Spectral gap of a quantum graph with eleven vertices and eleven wires

The wires are AG, AH, BC, BD, BE, DF, GK of length 1; AB, DI, EG, EJ of length 3. The Hamiltonian is −d²/dx², with ψ continuous and outgoing slopes that add up to zero at each vertex, so λ₁ = 0. Bound the gap λ₂. How far does it fall when a wire is cut at its midpoint?

Bounds are rounded outwards (lower ones down, upper ones up). Percentages and ratios come from the printed bounds.

Cutting AH, BC, BD, DF, DI, EJ or GK disconnects the graph, so rearrangement compares it only with an interval of the same length 19 (Nicaise): λ₂ ≥ π²/361 ≥ 0.0273.

From above, take ψ linear on each wire, with A = −4, B = 1, C = 1, D = 5, E = −1, F = 5, G = −5, H = −4, I = 10, J = −2, K = −5.

wire | ℓ | ∫ψ′² | ∫ψ | ∫ψ²
AB | 3 | 25/3 | −9/2 | 13
AG | 1 | 1 | −9/2 | 61/3
AH | 1 | 0 | −4 | 16
BC | 1 | 0 | 1 | 1
BD | 1 | 16 | 3 | 31/3
BE | 1 | 4 | 0 | 1/3
DF | 1 | 0 | 5 | 25
DI | 3 | 25/3 | 45/2 | 175
EG | 3 | 16/3 | −9 | 31
EJ | 3 | 1/3 | −9/2 | 7
GK | 1 | 0 | −5 | 25
all | 19 | 130/3 | 0 | 324

Its mean is zero, so λ₂ ≤ (130/3)/324 = 65/486 ≤ 0.1338.

On all such functions, ∫ψ′² − 0.129∫ψ² has the diagonal (2.118, 3.075, 0.957, 2.118, 1.366, 0.957, 2.118, 0.957, 0.2043, 0.2043, 0.957) and the off-diagonals −1.0215 for ℓ = 1 and −0.3978 for ℓ = 3. Of its pivots 2.12, 3.00, 0.609, 1.57, 0.630, 0.093, −0.317, 4.80, 0.410, 0.115, 0.029, one is negative, so these functions' gap exceeds 0.129. The rest of a general ψ vanishes at the vertices, adds its energy without a cross term, and costs at least π²/9. By Cauchy–Schwarz, 1/λ₂ ≤ 1/0.129 + 9/π², so λ₂ ≥ 0.1154. Dividing the wires into equal elements, the same two arguments give:

length | nodes | lower | upper | width/upper | time
1 | 19 | 0.1223 | 0.1239 | 1.3% | 1 ms
1/2 | 38 | 0.12253 | 0.12292 | 0.32% | 2 ms
1/4 | 76 | 0.122585 | 0.122682 | 0.079% | 5 ms
1/8 | 152 | 0.122598 | 0.122623 | 0.020% | 20 ms

On a wire of length ℓ, a solution of energy k² is fixed by its end values, which allows an exact count. The number of levels below k² is Σ⌊kℓ/π⌋ plus the number of negative Gaussian pivots of the vertex matrix with diagonal Σ cot kℓ and off-diagonals −1/sin kℓ.

Here every kℓ is below π, so only the pivots count.

k | pivots, A to K | count
0.35014 | 6.05, 8.57, 1.75, 4.49, 1.79, 0.280, −0.836, 14.5, 1.15, 0.293, 0.00022 | 1
0.35015 | 6.05, 8.57, 1.75, 4.49, 1.79, 0.280, −0.838, 14.5, 1.15, 0.293, −0.00010 | 2

The count alone gives 0.1225980 ≤ λ₂ ≤ 0.1226051, and its lower bound is 4.5 times the first one.

A cut only removes a constraint, so it cannot raise λ₂. The same count is repeated for each wire that lies on a loop.

cut | trial ψ at its vertices | new λ₂ ≥ | new λ₂ ≤ | change of midpoint
AB | −4, 1 | 0.061651 | 0.061652 | −50%
EG | −1, −5 | 0.069315 | 0.069316 | −43%
BE | 1, −1 | 0.041157 | 0.041158 | −66%
AG | −4, −5 | 0.090816 | 0.090817 | −26%

Among these, the largest fall is 66%, for BE.